23 + 12 unequal charges on the sphere S² with the long-range repulsion −r

35 classical particles lie on the unit sphere in ℝ³: 23 of kind A with charge q = 1 and 12 of kind B with charge q = 4. A pair at chord distance r has the energy qq′ times −r. Enclose the lowest total energy E₀.

Bounds are rounded outwards (lower ones down, upper ones up). Unless stated otherwise, gaps come from the printed bounds, and shares of the gap are rounded so that they add up.

With t = x·y = 1 − r²/2, two unit charges have f(t) = −(2 − 2t)^(1/2). The zonal polynomials of S² are P₁ = t, P₂ = (3t² − 1)/2, P₃ = (5t³ − 3t)/2, P₄ = (35t⁴ − 30t² + 3)/8, … By the addition theorem, Σ_ij z_i z_j P_k(t_ij) ≥ 0 for any weights z.

First take z = q. Then any h = Σ c_k P_k ≤ f with c₁, c₂, … ≥ 0 gives E₀ ≥ [5041c₀ − 215h(1)]/2, as Σq = 71 and Σq² = 215. That is the Delsarte–Yudin problem for M = 5041/215 ≈ 23.447 equal particles. If their low multipoles vanished, a particle's partners would have Σ t^j = M⟨t^j⟩ − 1, with the uniform average ⟨t^j⟩, that is −1, 6.8155, −1, 3.6893, −1, 2.3495, … The best h of degree m touches f at the nodes t of their Gauss or Radau rule, with weights w, and proves 107.5 Σ w f. The table skips some m, and uses the unrounded t and w.
m | t (w) | f(t) | lower bound
1 | −0.045 (22.45) | −1.445 | −3488
2 | −1 (5.57), 0.271 (16.87) | −2.000, −1.207 | −3388.4
3 | −0.601 (11.08), 0.498 (11.36) | −1.789, −1.002 | −3356.0
4 | −1 (2.44), −0.335 (11.28), 0.597 (8.73) | −2.000, −1.634, −0.8975 | −3347.45
5 | −0.793 (5.98), −0.079 (9.69), 0.664 (6.78) | −1.894, −1.469, −0.8192 | −3343.92
7 | −0.895 (3.12), −0.478 (6.39), 0.132 (7.43), 0.704 (5.5) | −1.947, −1.719, −1.318, −0.7693 | −3342.72

A single h touches f at the same t for all pairs, whatever their charges. Instead give pairs of the kinds a and b their own h_ab = c_ab + Σ G_k[a, b] P_k ≤ f. If the matrices G_k are positive semidefinite, each multipole term T_k = ½ Σ_ij q_i q_j G_k[a_i, a_j] P_k(t_ij) is nonnegative, and E is a constant plus Σ_pairs qq′(f − h_ab) + Σ T_k. A certificate of degree 4, checked in interval arithmetic, is
h_AA = −1.342 + 0.7859 P₁ + 0.1683 P₂ + 0.0646 P₃ + 0.024 P₄
h_AB = −1.34221 + 0.7799 P₁ + 0.1607 P₂ + 0.0552 P₃ + 0.0166 P₄
h_BB = −1.34361 + 0.774 P₁ + 0.1535 P₂ + 0.0478 P₃ + 0.0119 P₄
The G_k pass an exact positivity test, with determinants 4.3×10⁻⁵, 9.6×10⁻⁶, 4.1×10⁻⁵, 1.0×10⁻⁵. The constant is qq′c_ab for each pair, less ½q² Σ_k G_k[a, a] for each particle:
E₀ ≥ 253 × (−1.342) + 1104 × (−1.34221) + 1056 × (−1.34361) − 11.5 × 1.0428 − 96 × 0.9872 = −3346.9414.

Semidefinite programs give the best certificates. The middle columns are the dual optimum's nearest shell with at least 0.05 partners, as t (partners), and are uncertified.
degree | A around A | A around B | B around B | lower bound | seconds
1 | 0.016 (22) | −0.029 (23) | −0.076 (11) | −3488 | 0.1
2 | 0.355 (17.54) | 0.292 (16.76) | 0.226 (8.43) | −3388.0 | 0.1
4 | 0.711 (11.02) | 0.62 (7.47) | 0.526 (4.91) | −3346.78 | 0.2
7 | 0.865 (6.56) | 0.72 (3.76) | 0.596 (4.16) | −3341.483 | 0.4
10 | 0.893 (5.44) | 0.75 (2.08) | 0.605 (4.46) | −3341.082 | 0.6
16 | 0.904 (4.92) | 0.749 (1.45) | 0.613 (4.53) | −3341.003 | 0.9
24 | 0.905 (4.84) | 0.749 (1.45) | 0.613 (4.52) | −3341.0013 | 1.7

The best of 800 numerical descents (point group Cs) has its nearest pairs in these ranges (up to four in a row).
pairs | t (partners) | energy of all such pairs
A around A | 0.93 to 0.08 (14.7), 0.02 to −0.15 (2.09), −0.26 (0.17), −0.32 to −0.99 (5.04) | −285.28934
A around B | 0.81 to 0.7 (2.58), 0.54 to 0.35 (2.58), 0.22 to −0.56 (11.83), −0.62 to −0.7 (2.75) | −1607.33178
B around B | 0.64 to 0.58 (3.83), 0.33 (0.17), 0.21 (0.33), 0.13 (0.33) | −1448.28016
So −3341.0013 ≤ E₀ ≤ −3340.9012. Relative to the correlation energy (the 123.6 saved over random positions), the gap is 1.5% with a single h of degree 7, and with matrices 119% at degree 1, 38% at 2, 4.8% at 4, 0.47% at 7, 0.15% at 10, 0.082% at 16 and 0.081% at 24.

From unrounded values, the last gap comes from f − h on BB pairs (19%), f − h on AB pairs (17%), f − h on AA pairs (16%), T₅ (11%) and other terms, each no larger (37% in all). In the degree-24 certificate, the top eigenvectors of G₁, G₂, …, times the charges, weight a B 3.96, 3.77, 3.37, 2.78, 2.01, 1.12 times as much as an A, against the charge ratio 4.